The saturation field of the spin-(1, 3/2) Heisenberg sawtooth chain with single-ion anisotropy

Each cell n ∈ ℤ has spins aₙ and bₙ of lengths 1 and 3/2 (ħ = 1), and

H = H₀ − h Sᶻ_total, with H₀ = Σₙ [aₙ·bₙ + bₙ·aₙ₊₁ + 0.25 [aₙ·aₙ₊₁ + (aᶻₙ)² + (bᶻₙ)²]].

Bracket h_sat, the least h at which the polarized state is a ground state.

Upper bounds are rounded up.

The polarized state has ⟨H₀⟩ = 2 × 3/2 + 2 × 0.25 × 1 + 0.25 × 9/4 = 4.0625 per cell. A magnon (one spin lowered by a step) of momentum k costs an eigenvalue of h + T, where the Hermitian matrix T has

T_aa = −3.75 + 0.5 cos k, T_bb = −2.5, T_ab = 0.5√6 (1 + e^(−ik)).

With u = cos k, det(h + T) = h² + 0.5uh − 6.25h − 4.25u + 6.375. This is h² − 5.75h + 2.125 at k = 0 and (h − 2.5)(h − 4.25) at k = π. Over all k, the largest root in h occurs at k = 0. Below it a magnon lowers the energy, so h_sat ≥ h₁ = (23 + √393)/8 ≈ 5.353028.

For each spin let ν = s − Sᶻ and β = S⁺/√(2s). Then, summing the quadratic form over sites, H = const + β†(h + T)β + V, with

V = Σₙ [ν(aₙ)ν(bₙ) + ν(bₙ)ν(aₙ₊₁) + 0.25 ν(aₙ)ν(aₙ₊₁) + (h − 3.25) ν(aₙ)(ν(aₙ) − 1)/2 + (h − 1.75) ν(bₙ)(ν(bₙ) − 1)/3].

Every part is nonnegative at h₁, so h_sat = h₁ exactly.

For comparison, H is the sum of the translates of

K = a₁·b₁ + b₁·a₂ + (1/4) [a₁·a₂ + (bᶻ₁)²] + (1/8) [(aᶻ₁)² + (aᶻ₂)²] − h[(1/2) (aᶻ₁ + aᶻ₂) + bᶻ₁],

whose polarized state lies below all its states with 1, 2, 3 and 4 magnons beyond h ≈ 5.35303, 4.663, 4.010 and 3.433 respectively (no larger number needs more than the highest of these), so h_sat ≤ 5.35303.

With coupling g on (aᶻₙ)² + (bᶻₙ)², the cluster b₁…b₃ confirms each h₁ as h_sat to 0.00001:

g | h₁ | reached at
−0.25 | (17 + √409)/8 ≈ 4.6530 | k = 0
0.125 | (43 + √1585)/16 ≈ 5.1758 | k = 0
0.375 | (49 + √1561)/16 ≈ 5.5318 | k = 0
0.5 | (13 + √97)/4 ≈ 5.7122 | k = 0
0.75 | (29 + √385)/8 ≈ 6.0777 | k = 0
1 | 4 + √6 ≈ 6.4495 | k = 0